The terms of spin 1/2 of f¹¹ with contact repulsion: a test of Hund's first rule by pair counting

Eleven spin-½ fermions occupy the 14 states of one l = 3 shell, without spin–orbit coupling. With n_λ the number of pairs of orbital angular momentum λ,
H = 100 n₀ + 27 n₂ + 18 n₄ + 23 n₆,
scaled and rounded from a contact repulsion. Bound E, the lowest of the twelve terms of spin 1/2, and compare it with the term that Hund's rules pick.

Bounds are rounded outwards (lower ones down, upper ones up), and the distance to Hund's term up. The percentage comes from the printed numbers.

Hund's term ⁴I occurs once and contains the determinant with m = 3, …, −3 up and m = 3, 2, 1, 0 down. That has n₀ = 4/7, n₁ = 36/7, n₂ = 20/7, n₃ = 38/3, n₄ = 36/7, n₅ = 445/21 and n₆ = 52/7, so E(⁴I) ≈ 397.71. Likewise m = 3, 2, 1, 0, −1, −2 up and m = 3, 2, 1, 0, −1 down is a ²L state with n₀ = 4/7, n₁ = 36/7, n₂ = 20/7, n₃ = 12, n₄ = 36/7, n₅ = 285/14 and n₆ = 125/14, so E ≤ 432.3.

Minimizing ⟨H⟩ over mean n_λ ≥ 0, under conditions that every state obeys, bounds E from below. Of the 55 pairs, spin 1/2 makes Y = n₁ + n₃ + n₅ = S(S + 1)/2 + 3·11·9/8 = 75/2 triplets. So E ≥ 315.0, at n₁ = 75/2 and n₄ = 35/2. The squares of the charge and spin multipoles of rank k ≤ 6 can't be negative: G_k = 11 + 2 Σ R_k n_λ ≥ 0 and G′_k = 33 + 2 (Σ_(λ odd) − 3 Σ_(λ even)) R_k n_λ ≥ 0, with the 6j symbol R_k = 7(−1)^λ{3 3 λ; 3 3 k}. The three holes form pairs too. In a channel of w = 2λ + 1 (singlet) or 3(2λ + 1) (triplet) states, reordering the operators counts h_λ = n_λ + w(1 − 2·11/14) ≥ 0 of them, so n₀ ≥ 4/7, n₁ ≥ 36/7, n₂ ≥ 20/7, n₃ ≥ 12, n₄ ≥ 36/7, n₅ ≥ 132/7 and n₆ ≥ 52/7. With v particles unpaired (the seniority), the quasi-spin Casimir gives n₀ = (11 − v)(5 − v)/28. The levels divide into 1 with v = 1 and 11 with v = 3, so n₀ ≤ 10/7.

Each step imposes the violated condition that raises the bound most. Only the closest runners-up are named.
1. Imposing n₀ ≥ 4/7 gives E ≥ 361.8, at n₀ = 4/7, n₁ = 75/2 and n₄ = 237/14. In its place, n₆ ≥ 52/7 would give 352.1, n₂ ≥ 20/7 would give 340.7 and G′₄ (which was −5.9) would give 324.0.
2. Imposing n₆ ≥ 52/7 gives E ≥ 399.0, at n₀ = 4/7, n₁ = 75/2, n₄ = 19/2 and n₆ = 52/7. In its place, n₂ ≥ 20/7 would give 387.5, G′₄ (which was −7.7) would give 373.5 and n₃ ≥ 12 would give no gain.
3. Imposing n₂ ≥ 20/7 gives E ≥ 424.7, at n₀ = 4/7, n₁ = 75/2, n₂ = 20/7, n₄ = 93/14 and n₆ = 52/7. In its place, n₃ ≥ 12 would give no gain.
4. Imposing n₃ ≥ 12 gains nothing, but moves the minimum to n₀ = 4/7, n₁ = 51/2, n₂ = 20/7, n₃ = 12, n₄ = 93/14 and n₆ = 52/7.
5. Imposing n₅ ≥ 132/7 gains nothing, but moves the minimum to n₀ = 4/7, n₁ = 93/14, n₂ = 20/7, n₃ = 12, n₄ = 93/14, n₅ = 132/7 and n₆ = 52/7.
6. G₁ = 11 − (12 n₀ + 11 n₁ + 9 n₂ + 6 n₃ + 2 n₄ − 3 n₅ − 9 n₆)/6 is −0.25 there. Imposing G₁ ≥ 0 gains nothing, but moves the minimum to n₀ = 4/7, n₁ = 222/35, n₂ = 20/7, n₃ = 123/10, n₄ = 93/14, n₅ = 132/7 and n₆ = 52/7.
Now all 20 hold. The linear program's multipliers give a certificate, in which no term after the first is negative in this sector. Using Σ n_λ = 55,
H = 2973/7 + 82 h₀ + 5 h₆ + 9 h₂ − 18 (Y − 75/2) ≥ 2973/7.

The best S = 1/2 vector in 17 determinants, with n_λ ≈ 0.57, 5.82, 2.86, 12.79, 6.64, 18.90, 7.43, gives E ≤ 424.8, so the linear program (2 ms) is sharp up to rounding. The sum rules alone missed by 405% of 27.1, that vector's distance to ⁴I.
So 26.9 ≤ E − E(⁴I) ≤ 27.1. The terms of spin 1/2 obey Hund's first rule, as is proved from step 2 on.

Lower and upper bounds on the lowest term of each spin, measured from ⁴I:
S | how many | linear program | at most
3/2 | 5 | 0.0 | 0.0
1/2 | 12 | 26.9 | 27.1
The ground state has S = 3/2, and a change of spin costs at least 26.9.